Weighted clusters for the SU(3) Heisenberg model on the anisotropic honeycomb lattice, J = (0.2, 1)

SU(3) spins, each with three colours, sit on the infinite anisotropic honeycomb lattice. Its 2D cell has two sites (A1, A2), and A2(−1,0) is A2 shifted by (−1,0) cells. Each cell's three bonds form two symmetry classes:
class 1, J₁ = 0.2: A1–A2, A1–A2(−1,0) (making chains)
class 2, J₂ = 1: A1–A2(0,−1) (making dimers)
H = Σ J Pᵢⱼ counts each bond once. Pᵢⱼ swaps two sites' colours. Bound the ground-state energy per site, e.

Bounds are rounded outwards (lower ones down, upper ones up), and a tiny safety margin can shift even round values. Gaps and percentages come from the printed numbers.

Let p₁, p₂ be the means of ⟨P⟩ over each class. Then e = 0.2 p₁ + 0.5 p₂. The contents of Young diagrams with at most three rows show p₂ ≥ −1 on a bond and 2p₁ + p₂ ≥ −2 on a three-arm star (A1, A2, A2(−1,0), A2(0,−1)). Multiplying by 0.4 and 0.1 and summing gives e ≥ −0.6000.

Any state bounds e from above. These repeat a unit along the given cell vectors, perhaps with commuting or disjoint gates on top, so that interval arithmetic can evaluate them on the infinite lattice.
optimized unit | repeated by | e ≤
two unentangled spins | (1,0) (0,1) | 10⁻⁶
one 6-site cluster | (1,0) (1,−3) | −0.4697
one 6-site cluster joined by three 2-site gates | (1,0) (1,−3) | −0.4743

For Anderson's cluster bound, spread one cell's total couplings, 0.4 for p₁ and 1 for p₂, over the matching terms in a cluster, to make an operator W. Averaged over its symmetry copies, ⟨W⟩ = 2e in the ground state, so e ≥ λ/2 for its lowest eigenvalue λ. The weights can be tuned, and other terms added with weights that cancel over equivalent places, since neither changes that average. These are five of 32 clusters tried with tuned weights, each the best trade-off of bound and simplicity in its size range, except II, picked as a weaker contrast:
I, a class-1 bond with two of its four neighbours: A1, A2, A1(0,1), A2(0,−1)
II, a hexagon: A1, A2, A1(1,0), A2(1,−1), A1(1,−1), A2(0,−1)
III, A1 with its three neighbours and three further sites: A1, A2(0,−1), A2, A2(−1,0), A1(0,1), A1(−1,1), A2(−1,1)
IV, a hexagon with two of its six neighbours: A1, A2, A1(1,0), A2(1,−1), A1(1,−1), A2(0,−1), A1(0,1), A2(1,−2)
V, a hexagon with four of its six neighbours: A1, A2, A1(1,0), A2(1,−1), A1(1,−1), A2(0,−1), A1(0,1), A2(1,−2), A1(0,−1), A1(2,−1)

The table has certified lower bounds on e, with the number of free weights in brackets. The gap is from a row's best bound to the best trial state's energy, relative to 0.7076, that state's depth below the infinite-temperature energy 7/30.
cluster | sites | bonds by class | equal weights | tuned weights | added pair terms | added three-site terms | gap | seconds
I | 4 | 1+2 | −0.5702 | none free | none free | none free | 14% | <0.1
II | 6 | 4+2 | −0.6085 | none free | none free | none free | 19% | <0.1
III | 7 | 4+3 | −0.5559 | −0.5245 (2) | −0.5133 (5) | −0.5120 (13) | 5.3% | 0.5
IV | 8 | 4+4 | −0.5184 | −0.5175 (1) | −0.5123 (2) | −0.5112 (4) | 5.2% | 0.5
V | 10 | 6+4 | −0.5417 | −0.5172 (4) | −0.5098 (13) | not run | 5.0% | 2
On V, tuned weights close 36% of the gap from −0.5417 and added pair terms 11%. The 4 sites of I beat the 6 of II by 0.0383.

Number the sites of IV from 1 to 8. Each row's terms share its weight evenly.
for | terms | equal weight | mean in a ground state of that W | tuned weight
p₁ | 1–2, 2–3, 4–5, 5–6 | 0.4 | −0.261 | 0.4
p₂ | 1–6, 3–4 | 0.5 | −0.909 | 0.6
p₂ | 2–7, 5–8 | 0.5 | −0.956 | 0.4
Equal weights let p₂ be −0.956 on 2–7 but −0.909 on the equivalent 1–6. Tuning gives these two terms the weights 0.20 and 0.30, and both means become −0.933 in a mixture of the tuned W's lowest states. For the Young diagrams [3,3,2], [4,2,2], [4,3,1], [4,4], [5,2,1], W's lowest levels are −1.0351, −1.0231, −0.9567, −0.8337, −0.5618, and no other sector goes below the least of them. With these rounded weights, interval Cholesky factorization proves W ≥ −1.0352, so e ≥ −0.5176. The table's −0.5175 comes from a separate certificate, with the weights tuned to seven decimals.

That optimum still tells apart operators that the lattice makes equivalent. Added terms equalize the set below.
added terms | mean beforehand | weight
P on 1–5, 2–4, 2–6, 3–5 | 0.155 | 0.14
P on 1–7, 3–7, 4–8, 6–8 | 0.071 | −0.14
The three earlier weights are now 0.4, 0.11, 0.89. With this rounding, W ≥ −1.0251, so e ≥ −0.5126, a gain of 0.005. The table's −0.5123 comes from a separate certificate, with the weights tuned to seven decimals.

The best lower bound is the table's entry for V with added pair terms, whose certificate isn't printed. So −0.5098 ≤ e ≤ −0.4743, which is 0.4743 to 0.5098 below the unentangled state's 0. Diagonalizing 10 sites with periods (2,−3) (1,1) gives an uncertified −0.4834.
uncertified mean | optimum of cluster V | best trial state | difference × coefficient in e
p₁ | −0.1898 | 0.0430 | 0.0466
p₂ | −0.9436 | −0.9659 | −0.0112
The last column adds up to 0.0354, which differs from cluster V's gap of 0.0355 owing to rounding.

Retuning cluster IV, without added terms, at other values of J₁ gives these bounds, beside its uncertified means:
J₁ | e ≥ | p₁ | p₂
−0.4 | −0.7507 | 0.73 | −0.91
−0.2 | −0.6138 | 0.63 | −0.97
0 | −0.5001 | 0.28 | −1.00
0.4 | −0.5882 | −0.43 | −0.83
0.6 | −0.6869 | −0.55 | −0.72
1 | −0.9550 | −0.81 | −0.29
Used as a trial state at another J₁, the original ground state has energy e + (p₁)(J₁ − 0.2), which can't be below that row's bound. Since e ≤ −0.4743, J₁ = 0.6 gives p₁ ≥ (−0.6869 + 0.4743)/0.4 ≥ −0.532 and J₁ = 0 gives p₁ ≤ (−0.5001 + 0.4743)/(−0.2) ≤ 0.129.